Quantum bond vibrations in a C₂₂H₁₄ skeleton with two four-membered rings and three six-membered rings

In a Su–Schrieffer–Heeger model without Coulomb terms, 22 π electrons in all, each of spin ½, move on 22 carbon atoms, bonded along 1–2–3–4–5–6–7–8–9–10–11–12–5, 1–22–21–4, 6–11, 7–14–15–16–17–18–19–20–15, 8–13–14. The one-electron matrix h has −t on each of the 26 bonds, and each t is the coordinate of its own untruncated oscillator, with the potential (t − 1)²/κ and the quantum ω. In units of an unstrained bond's hopping, κ = 0.4 and ω = 0.1. Enclose the ground energy E, counted from the free oscillators' zero-point energy.

Bounds are rounded outwards (lower ones down, upper ones up), and both terms of a bond's energy are rounded so as to lower it. The tables' gaps come from the printed numbers.

At t = 1, det(x + h) = (x − 1)³(x + 1)³(x⁸ + x⁷ − 11x⁶ − 8x⁵ + 37x⁴ + 17x³ − 38x² − 7x + 4)(x⁸ − x⁷ − 11x⁶ + 8x⁵ + 37x⁴ − 17x³ − 38x² + 7x + 4). The occupied Hückel levels are −2.615, −2.260, −2.031, −1.834, −1.421, −1.136, −1.000, −1.000, −1.000, −0.428, −0.263, which before rounding give −29.977. A Lewis structure that doubles 1–22, 2–3, 4–21, 5–12, 6–11, 7–14, 8–13, 9–10, 15–20, 16–17, 18–19, at t = 1.4, gives E ≤ −11·2.4 = −26.4.

At any geometry the electrons' energy is at least −tr|X|, with X = h − μ, and tr|X| ≤ tr(A + XA⁻¹X)/2 for every matrix A > 0. That is quadratic in the t's, so H lies above a set of softened harmonic oscillators. For μ = 0 and a diagonal A, each atom adds −A/2. A bond gains −ct², with c the mean of 1/A on its two atoms, and its ground energy is −c/(1 − κc) + (ω/2)(√(1 − κc) − 1).
A = 1.9, as in McClelland's bound, gives E ≥ −22·0.95 − 26(0.6667 + 0.0056) = −38.3798. Better, take A = 1.8 on the 14 atoms with two bonds and 2.2 on the eight atoms with three bonds:
nine bonds of type 2–2: c = 5/9, 1 − κc = 7/9, energy −0.7143 − 0.006
ten bonds of type 2–3: c = 50/99, 1 − κc = 79/99, energy −0.633 − 0.0054
seven bonds of type 3–3: c = 5/11, 1 − κc = 9/11, energy −0.5556 − 0.0048
So E ≥ −(14·1.8 + 8·2.2)/2 − 9·0.7203 − 10·0.6384 − 7·0.5604 = −38.1895.

From above, relaxing the bonds to t = 1 + κp, with p the bond order, moves the levels to −3.15, −2.76, −2.54, −2.25, −1.77, −1.39, −1.27, −1.27, −1.26, −0.61, −0.40, at an elastic cost of 3.703. From the unrounded levels, that determinant gives E ≤ −33.638, and mixing in states with one phonon and one electron–hole pair gives E ≤ −33.696 (30 ms). The unrounded levels' HOMO–LUMO gap goes from 0.526 to 0.802. The tables give upper minus lower bound relative to the upper bound's gain over Hückel, here 3.719. The choice A = |X|, with μ at the Fermi level, makes the inequality exact at one geometry. At the relaxed one its diagonal is 1.66, 1.70, 1.62, 1.97, 1.76, 1.80, 1.80, 1.83, 1.61, 1.61, 1.83, 1.41, 1.41, 1.76, 1.97, 1.62, 1.70, 1.66, 1.70, 1.62, 1.62, 1.70. The first two rows are worked above, and each later bound is a separate certificate with a full matrix A.
A | E ≥ | gap
a number | −38.3798 | 126%
by number of bonds | −38.1895 | 121%
|X| with every t ≈ 1.23 | −34.037 | 9.2%
|X| at the relaxed geometry | −33.888 | 5.2%
optimized (10 ms) | −33.884 | 5.1%

At the relaxed geometry the comparison potential touches the true one and is convex, so for classical nuclei that geometry is the global minimum (to 10⁻⁶ in energy). The optimized A leaves frequencies of 0.63 to 0.91 times ω. Against the determinant it loses 0.246, 1.7% of that in the potential's minimum and 98.3% in zero-point energy, while the phonon admixture gains 0.058. Uncertified:
bonds | Hückel p | relaxed t | mean t in the lower bound
1–2, 1–22, 17–18, 18–19 | 0.65 | 1.26 | 1.26
2–3, 16–17, 19–20, 21–22 | 0.68 | 1.27 | 1.27
3–4, 4–21, 15–16, 15–20 | 0.60 | 1.24 | 1.24
4–5, 14–15 | 0.43 | 1.16 | 1.16
5–6, 7–14 | 0.35 | 1.12 | 1.12
5–12, 13–14 | 0.67 | 1.30 | 1.29
6–7 | 0.75 | 1.32 | 1.31
6–11, 7–8 | 0.37 | 1.15 | 1.15
8–9, 10–11 | 0.70 | 1.30 | 1.29
8–13, 11–12 | 0.44 | 1.15 | 1.16
9–10 | 0.57 | 1.21 | 1.22

one change | range of relaxed t | E ≥, relaxed A | E ≥, optimized A | E ≤ | gap
ω = 0.03 | as above | −33.714 | −33.714 | −33.656 | 1.6%
ω = 0.3 | as above | −34.387 | −34.352 | −33.794 | 15%
ω = 0.5 | as above | −34.886 | −34.795 | −33.875 | 24%
ω = 1 | as above | −36.132 | −35.830 | −34.032 | 44%
κ = 0.1 | 1.03 to 1.08 | −30.957 | −30.957 | −30.903 | 5.8%
κ = 0.2 | 1.06 to 1.16 | −31.935 | −31.934 | −31.831 | 5.6%
κ = 0.3 | 1.09 to 1.24 | −32.912 | −32.909 | −32.762 | 5.3%
κ = 1.2 | 1.22 to 2.05 | −41.739 | −41.730 | −41.317 | 3.6%
κ = 1.5 | 1.25 to 2.35 | unstable | −44.703 | −44.229 | 3.3%